Casimir bounds for Ni₁₀Fe₄ as a pair of 7-rings joined by one bond

Sites 1, 3, 4, 5, 6, 8, 10, 11, 12, 13 are Ni²⁺ (s = 1); sites 2, 7, 9, 14 are Fe³⁺ (s = 5/2). H = Σ J Sᵢ·Sⱼ over 15 bonds (model values, cm⁻¹):
J = 20 on 1–2, 1–7, 2–3, 6–7, 8–9, 8–14, 9–10, 13–14
J = 12 on 3–4, 5–6, 10–11, 12–13
J = 4 on 1–8
J = −4 on 4–5, 11–12
Bound E₀, the lowest of its 7.7×10⁷ energies, by splitting H into solvable pieces.

Bounds, including those in the coupled state's steps, are rounded outwards (lower ones down, upper ones up). Gaps, the slack and its shares come from the printed numbers.

If H is a sum of pieces, E₀ is at least the sum of their lowest eigenvalues. S(A) sums the spins on the sites A, so S(A)² = Σ s(s+1) + 2Σ Sᵢ·Sⱼ. Two such spins of sizes a and b, coupled to c (written a ⊗ b → c), have S(A)·S(B) = [c(c+1) − a(a+1) − b(b+1)]/2. Images are under the 8 symmetries generated by (9 14)(10 13)(11 12), (2 7)(3 6)(4 5) and (1 8)(2 9)(3 10)(4 11)(5 12)(6 13)(7 14).

Minimizing each bond, E₀ ≥ −8×20×1×(5/2 + 1) − 4×1×(1 + 1) − 4×12×1×(1 + 1) − 2×4×1×1 = −672. That would need S₁·S(2,7,8) = −2×3.5 − 2 = −9, below its minimum −7.

A star is a site with some of its neighbours. A linear program shares the couplings among stars:
  2 S₁·S(2,7,8) ≥ −2×1×(6 + 1) = −14; likewise S₈·S(1,9,14)
  18 S₁·S(2,7) ≥ −18×1×(5 + 1) = −108; likewise S₈·S(9,14)
  12 S₃·S(2,4) ≥ −12×1×(7/2 + 1) = −54; likewise S₆·S(5,7), S₁₀·S(9,11) and S₁₃·S(12,14)
  8 S₂·S₃ ≥ −8×1×(5/2 + 1) = −28; likewise S₆·S₇, S₉·S₁₀ and S₁₃·S₁₄
  −4 S₄·S₅ ≥ −4×1×1 = −4; likewise S₁₁·S₁₂
Pairs in several pieces get their full J: 18 + 2 = 20 on 1–2; 2×2 = 4 on 1–8; 12 + 8 = 20 on 2–3 (and pairs equivalent by symmetry). So E₀ ≥ −2×14 − 2×108 − 4×54 − 4×28 − 2×4 = −580.

Any state's mean energy bounds E₀ from above. A collinear state with 2, 4, 5, 7, 8, 10, 13 down satisfies every bond and gives −8×50 − 4×12 − 3×4 = −460. In a coupled state Sᵢ acts as gᵢS(A) (projection theorem), with g = 1 at first. Joining A to B adds the energy K times the product S(A)·S(B), where K = Σ J gᵢgⱼ over the bonds between them:
  Align S(2,4) to 7/2: g = 2/7 for s = 1 and 5/7 for s = 5/2.
  Align S(5,7) to 7/2: g = 2/7 for s = 1 and 5/7 for s = 5/2.
  Align S(9,11) to 7/2: g = 2/7 for s = 1 and 5/7 for s = 5/2.
  Align S(12,14) to 7/2: g = 2/7 for s = 1 and 5/7 for s = 5/2.
  S(2,4) with S₃, 7/2 ⊗ 1 → 5/2: product (8.75 − 15.75 − 2)/2 = −4.5, K = 20×(5/7) + 12×(2/7) = 124/7, energy −558/7; g scales by (15.75 − 4.5)/8.75 = 9/7 and −2/7.
  S(5,7) with S₆, 7/2 ⊗ 1 → 5/2: product (8.75 − 15.75 − 2)/2 = −4.5, K = 12×(2/7) + 20×(5/7) = 124/7, energy −558/7; g scales by (15.75 − 4.5)/8.75 = 9/7 and −2/7.
  S(2,3,4) with S(5,6,7), 5/2 ⊗ 5/2 → 5: product (30 − 8.75 − 8.75)/2 = 6.25, K = −4×(18/49)×(18/49) < −0.5397, energy < −3.373; g scales by 1/2 and 1/2.
  S(9,11) with S₁₀, 7/2 ⊗ 1 → 5/2: product (8.75 − 15.75 − 2)/2 = −4.5, K = 20×(5/7) + 12×(2/7) = 124/7, energy −558/7; g scales by (15.75 − 4.5)/8.75 = 9/7 and −2/7.
  S₁ with S(2…7), 1 ⊗ 5 → 4: product (20 − 2 − 30)/2 = −6, K = 2×20×(45/98) = 900/49, energy −5400/49; g scales by (2 − 6)/20 = −1/5 and 6/5.
  S(1…7) with S₈, 4 ⊗ 1 → 5: product (30 − 20 − 2)/2 = 4, K = 4×(−1/5) = −0.8, energy −3.2; g scales by (20 + 4)/30 = 4/5 and 1/5.
  S(1…8) with S(9,10,11), 5 ⊗ 5/2 → 5/2: product (8.75 − 30 − 8.75)/2 = −15, K = 20×(1/5)×(45/49) = 180/49, energy −2700/49; g scales by (30 − 15)/8.75 = 12/7 and −5/7.
  S(1…11) with S₁₃, 5/2 ⊗ 1 → 7/2: product (15.75 − 8.75 − 2)/2 = 2.5, K = 0, energy 0; g scales by (8.75 + 2.5)/15.75 = 5/7 and 2/7.
  S(1…11,13) with S(12,14), 7/2 ⊗ 7/2 → 0: product (0 − 15.75 − 15.75)/2 = −15.75, K = 20×(12/49)×(5/7) − 4×(−450/2401)×(2/7) + 12×(2/7)×(2/7) + 20×(2/7)×(5/7) > 8.77396, energy < −138.189.
So E₀ ≤ −3×558/7 − 3.373 − 5400/49 − 3.2 − 2700/49 − 138.189 < −549.21, with S = 0.

method | certified E₀ | relative gap to −562.59
15 bonds | ≥ −672.00 | 19%
+ 20 stars | ≥ −580.00 | 3.1%
+ mixtures of S(A)², S(B)², S(A)·S(B) on pairs, ≤ 6 connected sites, stars or bicliques (0.2 s) | ≥ −580.00 | 3.1%
SDP, ⟨O†O⟩ ≥ 0 for O linear in the spins (22 moments, <0.1 s) | ≥ −789.33 | 40%
SDP, O quadratic (704 moments, 1 s) | ≥ −563.62 | 0.18%
collinear | ≤ −460.00 | 18%
coupled | ≤ −549.21 | 2.4%
matrix-product state (72 multiplets kept, S = 0, 2 s) | ≤ −562.59 | 0

Uncertified ⟨Sᵢ·Sⱼ⟩, averaged over images, in the matrix-product state (coupled state in brackets): −2.92 (−2.76) on 1–2, −0.75 (−0.80) on 1–8, −3.31 (−3.21) on 2–3, −1.12 (−1.29) on 3–4, 0.95 (0.84) on 4–5. The last split's slack, −562.59 + 580 = 17.41, divides among its pieces by how far their means in that state (from unrounded correlations) exceed their minima:
piece | mean | minimum | share with images
8 S₂·S₃ | −26.45 | −28 | 36%
18 S₁·S(2,7) | −105.23 | −108 | 32%
12 S₃·S(2,4) | −53.10 | −54 | 21%
2 S₁·S(2,7,8) | −13.18 | −14 | 9%
−4 S₄·S₅ | −3.78 | −4 | 3%
Rounding makes the shares total 101%.